The Neumann gap of a polyomino of 15 squares

A B · · · · · ·
· C · · D · · ·
E F G H I J K L
M · · · N O · ·

With ∂ψ/∂n = 0 on the boundary of these 15 unit squares, the continuum −∇² has λ₁ = 0. Bound λ₂. Refine the bounds with high-order elements.

Bounds are rounded outwards (lower ones down, upper ones up). Widths come from the printed bounds.

Let m be the mean of ψ on a square. Over adjacent pairs, Σ(m − m′)² ≤ ∫|∇ψ|², and the variance within the squares is at most ∫|∇ψ|²/π². Adding the variances between and within them gives 1/λ₂ ≤ 1/a + 1/π², where a is the gap of the squares' graph Laplacian.

Dropping NO leaves a tree. Join every pair of squares by its path. By Cauchy–Schwarz, 15/a is at most the largest total length of the paths through one link.

link | smaller side | sizes | each side's summed distances to it | total length
GH | ABCEFGM | 7, 8 | 15, 17 | 7×8 + 8×15 + 7×17 = 295
HI | DIJKLNO | 7, 8 | 10, 22 | 7×8 + 8×10 + 7×22 = 290
FG | ABCEFM | 6, 9 | 9, 25 | 6×9 + 9×9 + 6×25 = 285
IJ | JKLO | 4, 11 | 4, 32 | 4×11 + 11×4 + 4×32 = 216
CF | ABC | 3, 12 | 3, 37 | 3×12 + 12×3 + 3×37 = 183
BC | AB | 2, 13 | 1, 49 | 2×13 + 13×1 + 2×49 = 137
JK | KL | 2, 13 | 1, 44 | 2×13 + 13×1 + 2×44 = 127
EF | EM | 2, 13 | 1, 40 | 2×13 + 13×1 + 2×40 = 119
AB | A | 1, 14 | 0, 62 | 14 + 62 = 76
KL | L | 1, 14 | 0, 57 | 14 + 57 = 71
EM | M | 1, 14 | 0, 53 | 14 + 53 = 67
JO | O | 1, 14 | 0, 46 | 14 + 46 = 60
DI | D | 1, 14 | 0, 39 | 14 + 39 = 53
IN | N | 1, 14 | 0, 39 | 14 + 39 = 53

So a ≥ 3/59 and λ₂ ≥ 0.0505. The full Laplacian has the diagonal (1, 2, 2, 1, 2, 3, 2, 2, 4, 3, 2, 1, 1, 2, 2). With 0.0757 taken off it, the pivots are 0.924, 0.842, 0.737, 0.924, 1.92, 1.05, 0.970, 0.894, 1.72, 2.34, 1.50, 0.257, −0.683, 1.42, 0.00076. Only M's is negative, so a > 0.0757 and λ₂ ≥ 0.0751. From above, try a bilinear ψ with these corner values:

−24 −23 −23   ·   ·   ·   ·   ·   ·
−24 −22 −21   ·  14  13   ·   ·   ·
−20 −18 −14  −1  11  15  20  23  24
−20 −19 −11  −1  11  16  19  23  24
−20 −20   ·   ·  16  16  18   ·   ·

Summed from A to O, ∫|∇ψ|² = (16 + 16 + 228 + 40 + 16 + 238 + 816 + 864 + 124 + 100 + 76 + 6 + 4 + 100 + 40)/6 = 1342/3, ∫ψ² = (19468 + 17830 + 12768 + 6334 + 13348 + 8764 + 2046 + 1332 + 6382 + 11074 + 16294 + 19884 + 14044 + 7876 + 10732)/36 = 42044/9 and ∫ψ = 1/4. Without its mean, ψ gives λ₂ ≤ 0.0958. On triangles of diameter h, Crouzeix–Raviart elements with Liu's correction, and conforming linear ones, give these lower and upper bounds:

h | edges | lower | upper | width/upper | time
1 | 105 | 0.0798 | 0.0964 | 17% | 6 ms
1/2 | 390 | 0.0844 | 0.0910 | 7.3% | 20 ms
1/4 | 1500 | 0.0863 | 0.0890 | 3.0% | 30 ms
1/8 | 5880 | 0.0870 | 0.0882 | 1.4% | 0.2 s (also bounding λ₃ to λ₆)

The finest mesh also proves λ₃ ≥ ρ = 0.363. For a normalized trial state u of energy Λ < ρ and a field σ with div σ = −Λu and σ·n = 0 on the walls, let η² = ∫|σ − ∇u|². Lehmann–Goerisch gives 1/λ₂ ≤ 1/Λ + ρη²/(Λ²(ρ − Λ)).

degree | triangles | η² | lower | upper Λ | width/upper | time
2 | 60 | 0.0021 | 0.0863 | 0.08904 | 3.1% | 20 ms
3 | 252, graded | 2.7×10⁻⁵ | 0.087566 | 0.087602 | 0.041% | 50 ms
4 | 444, graded | 7.7×10⁻⁷ | 0.0875813 | 0.0875824 | 0.0013% | 0.1 s